Ising model on the garnet lattice, with J₁, J₂, J₄, J₄′ and J₅

The infinite garnet lattice has sites (0,2,−3), (−1,0,−2), (3,0,−2), (0,−2,−1), (2,−3,0), (−2,−1,0), (2,1,0), (−2,3,0), (0,2,1), (−3,0,2), (1,0,2), (0,−2,3), repeated with periods (4,4,4), (4,−4,4) and (−4,4,4), with metric R² = x² + y² + z². Each site has a spin σ = ±1, and H = Σ J σᵢσⱼ, counting each pair once, with couplings labelled by symmetry class.

class | R² | example | pairs per site
1 | 6 | (2,1,0) to (0,2,1) | 2
2 | 14 | (−2,−1,0) to (0,2,1) | 4
4 | 20 | (−2,−1,0) to (2,1,0), ends share no class-1 neighbours | 2
4′ | 20 | (2,1,0) to (−2,3,0), ends share 1 class-1 neighbour | 2
5 | 22 | (−2,3,0) to (1,0,2) | 2

Bound the ground-state energy per site, E₀, for (J₁, J₂, J₄, J₄′, J₅) = (6, 2, 1, 1, 1), (5, −1, 1, 1, 1), (4, −1, 1, −1, 1) and (8, 1, −1, 1, −1).

With spatial averages C = ⟨σᵢσⱼ⟩, the energy per site is E = 2J₁C₁ + 4J₂C₂ + 2J₄C₄ + 2J₄′C₄′ + 2J₅C₅. An inequality that holds in every state of a small cluster can be averaged over all the cluster's symmetry images. That makes it a linear constraint on these moments in any configuration, periodic or not. Below, a, b, c, … are the values on a cluster's sites, in order, and brackets give the classes of their pairs. Each step adds a constraint that the last optimum violates, and minimizes E again. The steps were picked from a wider search, with the final certificate known.

For (6, 2, 1, 1, 1), E = 12C₁ + 8C₂ + 2C₄ + 2C₄′ + 2C₅. Term by term, E ≥ −26 at the moments (C₁, C₂, C₄, C₄′, C₅) = (−1, −1, −1, −1, −1).
On the triangle a (−2,−1,0), b (0,2,1), c (1,0,2) [bc in class 1; ab, ac in 2], ⟨(a+b+c)²⟩ = 3 + 2C₁ + 4C₂ ≥ 1, as the sum is odd, so L₁ = 1 + C₁ + 2C₂ ≥ 0. It was −2 at the last optimum; now linear programming gives E ≥ −18 at (−1, 0, −1, −1, −1).
On the equilateral triangle a (2,1,0), b (0,2,1), c (1,0,2) [all pairs in class 1], (a+b+c)² ≥ 1 gives L₂ = 1 + 3C₁ ≥ 0. It was −2; now E ≥ −38/3 at (−1/3, −1/3, −1, −1, −1).
On (−2,−1,0), (2,1,0), (0,−2,3) [ac in 2; ab in 4; bc in 5], (a+b+c)² ≥ 1 gives L₃ = 1 + C₂ + C₄ + C₅ ≥ 0. It was −4/3; now E ≥ −10 at (−1/3, −1/3, −1, −1, 1/3).
On (2,1,0), (−2,3,0), (0,2,1) [ac, bc in 1; ab in 4′], (a+b+c)² ≥ 1 gives L₄ = 1 + 2C₁ + C₄′ ≥ 0. It was −2/3; now E ≥ −26/3 at (−1/3, −1/3, −1, −1/3, 1/3).
On a (−1,0,−2), b (−2,−1,0), c (2,1,0), d (0,2,1), e (1,0,2) [ab, cd, ce, de in 1; ac, ad, bd, be in 2; ae, bc in 4], ⟨(a+b+c+d+e)²⟩ = 5 + 8C₁ + 8C₂ + 4C₄ ≥ 1, so L₅ = 1 + 2C₁ + 2C₂ + C₄ ≥ 0. It was −4/3, but (−1/3, −1/3, 1/3, −1/3, −1) still reaches −26/3.
On a (3,0,−2), b (4,2,−1), c (2,1,0), d (0,2,1), e (1,0,2) [ab, ac, bc, cd, ce, de in 1; ae, bd in 4′; ad, be in 5], ⟨(a+b+c+d+e)²⟩ = 5 + 12C₁ + 4C₄′ + 4C₅ ≥ 1, so L₆ = 1 + 3C₁ + C₄′ + C₅ ≥ 0. It was −4/3; now E ≥ −6 at (−1/3, −1/3, 1/3, −1/3, 1/3).
The certificate is E + 6 = 2L₁ + 2L₅ + 2L₆, in which no term is negative. From above, a search of periodic cells suggests σ = −1 only where y ≡ 1, 2 mod 4 (12-site cell). Per cell 16 of 24, 32 of 48, 8 of 24, 8 of 24 and 16 of 24 pairs are antiparallel, and the moments are (−1/3, −1/3, 1/3, 1/3, −1/3), so E₀ = −6.
Relative to the ordering energy (a uniformly random configuration’s energy minus this one’s), 6, the gap went 333%, 200%, 111%, 67%, 44%, 44%, 0, and dropping one constraint reopens it to 33% (L₁), 44% (L₅) or 44% (L₆).

For (5, −1, 1, 1, 1), E = 10C₁ − 4C₂ + 2C₄ + 2C₄′ + 2C₅. With L₁ to L₆, E ≥ −28/3 at (−1/3, 1, −1, −1/3, 1/3).
On (2,−3,0), (−2,−1,0), (1,0,2) [ac, bc in 2; ab in 4′], (a+b−c)² ≥ 1 gives L₇ = 1 − 2C₂ + C₄′ ≥ 0. It was −4/3, but (−1/3, 1, −1, 1, −1) still reaches −28/3.
On (3,0,−2), (2,1,0), (0,2,1) [ab, bc in 1; ac in 5], (a+b+c)² ≥ 1 gives L₈ = 1 + 2C₁ + C₅ ≥ 0. It was −2/3; now E ≥ −8 at (−1/3, 1, −1, 1, −1/3).
On the tetrahedron a (−2,3,0), b (0,2,−3), c (4,2,−1), d (1,0,2) [ab in 2; bc in 4; cd, da in 5], one of a = b, b ≠ c, c ≠ d, d ≠ a must fail. Their failure rates obey (1 − C₂)/2 + (1 + C₄)/2 + 2(1 + C₅)/2 ≥ 1, or L₉ = 2 − C₂ + C₄ + 2C₅ ≥ 0. It was −2/3; now E ≥ −116/15 at (−1/3, 3/5, −1, 1/5, −1/5).
On a (3,0,−2), b (0,−2,−1), c (2,1,0), d (4,−2,1), e (1,0,2) [ac, ce in 1; ab, ad, bc, be, cd, de in 2; ae, bd in 4′], ⟨(a−b+c−d+e)²⟩ = 5 + 4C₁ − 12C₂ + 4C₄′ ≥ 1, so L₁₀ = 1 + C₁ − 3C₂ + C₄′ ≥ 0. It was −14/15; now E ≥ −20/3 at (−1/3, 1/3, −1, 1/3, −1/3).
The certificate is E + 20/3 = (44/21)L₂ + (6/7)L₆ + (4/7)L₉ + (8/7)L₁₀ + (10/7)(1 + C₄). Take σ = −1 only where 3x + y ≡ 5, 6, 7 mod 8 (12-site cell). Per cell 16 of 24, 16 of 48, 24 of 24, 8 of 24 and 16 of 24 pairs are antiparallel, which matches the optimum, so E₀ = −20/3.
Relative to the ordering energy, 20/3, the gap went 40%, 40%, 20%, 16%, 0, and dropping one constraint reopens it to 5.0% (L₂) or 16% (L₁₀). Dropping just L₆ or L₉ costs nothing. For general couplings the multipliers are (14J₁ − 16J₂ − 38J₄′ − 4J₅)/21 on L₂, (8J₂ + 12J₄′ + 2J₅)/7 on L₆, (6J₅ − 4J₂ − 6J₄′)/7 on L₉, (2J₄′ − 8J₂ − 2J₅)/7 on L₁₀ and (4J₂ + 14J₄ + 6J₄′ − 6J₅)/7 on (1 + C₄). Varying J₄ alone, the proof holds for J₄ ≥ 2/7.

For (4, −1, 1, −1, 1), E = 8C₁ − 4C₂ + 2C₄ − 2C₄′ + 2C₅. With L₁ to L₁₀, E ≥ −28/3 at (−1/3, 5/9, −1, 1, −2/9).
On the sites of L₁, (b+c−a)² ≥ 1 gives L₁₁ = 1 + C₁ − 2C₂ ≥ 0. It was −4/9; now E ≥ −26/3 at (−1/3, 1/3, −1, 1, −1/3).
The certificate is E + 26/3 = (13/6)L₂ + L₉ + (3/2)L₁₁ + (1 + C₄) + 2(1 − C₄′). Take σ = −1 only at (3,0,−2), (0,−2,−1), (2,1,0), (−2,3,0), (1,0,2), (0,2,5), with periods (4,4,4), (4,−4,4), (−4,4,4) (12-site cell). Per cell 16 of 24, 16 of 48, 24 of 24, 0 of 24 and 16 of 24 pairs are antiparallel, which matches the optimum, so E₀ = −26/3.
Relative to the ordering energy, 26/3, the gap went 7.7%, 0, and dropping one constraint reopens it to 7.7% (L₁₁). Dropping just L₂ or L₉ costs nothing. As C₂ = 1/3 + (1/6)L₂ − (1/2)L₁₁, any configuration within ε of E₀ has 1/3 − (1/3)ε ≤ C₂ ≤ 1/3 + (1/13)ε.

For (8, 1, −1, 1, −1), E = 16C₁ + 4C₂ − 2C₄ + 2C₄′ − 2C₅. With L₁ to L₁₁, E ≥ −34/3 at (−1/3, −1/3, 1, −1/3, 1).
On the sites of L₃, (a−b+c)² ≥ 1 gives L₁₂ = 1 + C₂ − C₄ − C₅ ≥ 0. It was −4/3; now E ≥ −26/3 at (−1/3, −1/3, 1/3, −1/3, 1/3).
On the sites of L₁₀, ⟨(a+b+c+d+e)²⟩ = 5 + 4C₁ + 12C₂ + 4C₄′ ≥ 1, so L₁₃ = 1 + C₁ + 3C₂ + C₄′ ≥ 0. It was −2/3; now E ≥ −74/9 at (−1/3, −1/9, 5/9, −1/3, 1/3).
On a (4,−2,−3), b (1,−4,−2), c (−1,0,−2), d (3,0,−2), e (0,−2,−1), f (4,2,−1), g (2,−3,0), k (2,1,0), l (4,−2,1), m (0,2,1), o (3,−4,2), p (1,0,2), r (5,0,2), s (0,−2,3), add these lines, whose means follow the arrows:
  7(ad + be + ce + df + lo + lr + mp + ps) + 4(bg + dk + eg + fk + gl + go + km + kp) → 88C₁
  4(dg + ek + gp + kl) + ag + ck + gs + kr − 4(ab + cm + fr + os) → 4C₂
  −4(bd + em + fl + op) − 9(ae + cp + dr + ls) → −52C₄
  3(af + bc + ms + or) + 2(dp + el) → 16C₄′
  −3(ak + cg + gr + ks) − 4(bl + dm + eo + fp) → −28C₅
  4gk − (al + cd + es + pr) → 0, in a further class 3, with R² = 16
  4(ao + bs + cf + mr) − 4(ac + ar + cs + rs) → 0, in a further class 6, with R² = 30
Over 2¹⁴ states the least sum is −68, so L₁₄ = 17 + 22C₁ + C₂ − 13C₄ + 4C₄′ − 7C₅ ≥ 0. It was −4/3, but (−1/3, −1/9, 1/3, −1/3, 5/9) still reaches −74/9.
On a (0,2,−3), b (−1,0,−2), c (3,0,−2), d (1,4,−2), e (0,−2,−1), f (4,2,−1), g (2,−3,0), k (2,1,0), l (2,5,0), m (4,−2,1), o (0,2,1), p (1,0,2), r (5,0,2), s (3,4,2), t (4,2,3), add:
  3(dl + eg + gm + ls) + 2(ck + fk + ko + kp) → 20C₁
  4(ce + cg + do + fl + fs + gp + lo + mp) + 2(ac + bo + cm + df + dk + ek + ep + fr + km + ks + os + pt) + ak + bk + kr + kt → 60C₂
  −(af + bp + cr + ot) − 2(cd + eo + fm + ps) → −12C₄
  2(ae + bd + cp + ds + em + fo + mt + rs) → 16C₄′
  −3(al + bg + gr + lt) − 4(co + fp) → −20C₅
  2(gk + kl) − (ao + bc + ft + pr) → 0, in class 3
  2(ap + bf + ct + or) − 2(cl + fg + go + lp) → 0, in class 6
  ag + bl + gt + lr − (as + bm + dt + er) → 0, in a further class 8, with R² = 38
Over 2¹⁵ states the least sum is −32, so L₁₅ = 8 + 5C₁ + 15C₂ − 3C₄ + 4C₄′ − 5C₅ ≥ 0. It was −4/9; now E ≥ −73/9 at (−1/3, −1/18, 5/18, −1/3, 2/3).
The certificate is E + 73/9 = (139/36)L₂ + (2/3)L₄ + (1/6)L₁₂ + (1/12)L₁₄ + (1/4)L₁₅. Take σ = −1 only at (2,1,−8), (0,2,−7), (5,0,−6), (0,−2,−5), (2,3,−4), (0,2,−3), (−1,0,−2), (3,0,−2), (−4,2,−1), (4,2,−1), (−2,−1,0), (6,−1,0), (−6,1,0), (10,1,0), (2,5,0), (−4,−2,1), (0,2,1), (8,2,1), (1,0,2), (5,0,2), (7,4,2), (−4,2,3), (4,2,3), (2,3,4), (8,2,5), (−1,0,6), (0,−2,7), (2,1,8), (−2,3,8), (1,0,10), with periods (0,8,0), (12,4,−4), (4,4,12) (60-site cell). Per cell 80 of 120, 128 of 240, 40 of 120, 80 of 120 and 32 of 120 pairs are antiparallel, and the moments are (−1/3, −1/15, 1/3, −1/3, 7/15), so −73/9 ≤ E₀ ≤ −118/15. The gap, (1/6)·(2/15) + (1/12)·(2/3) + (1/4)·(2/3) = 11/45, comes from L₁₂ = 2/15, L₁₄ = 2/3 and L₁₅ = 2/3. The search did not close it.
Relative to the ordering energy, 118/15, the gap went 44%, 10%, 4.5%, 4.5%, 3.1%, and dropping one constraint widens it to 32% (L₂), 5.4% (L₄), 3.3% (L₁₂), 4.5% (L₁₄) or 4.5% (L₁₅). The simpler choice of σ = +1 only at (0,2,−3), (3,0,−2), (4,2,−1), (−2,−1,0), (−6,1,0), (0,2,1), (1,0,2), (5,0,2), (−4,2,3), (−1,0,6), with periods (4,4,4), (4,−4,4), (8,0,−8) (24-site cell) has moments (−1/3, 0, 1/6, −1/3, 2/3), so the certificate's nonzero terms are L₁₂ = 1/6, L₁₄ = 3/2 and L₁₅ = 7/6, and it lies (1/6)·(1/6) + (1/12)·(3/2) + (1/4)·(7/6) = 4/9 above the lower bound.

The searches whose results were kept took 1 s.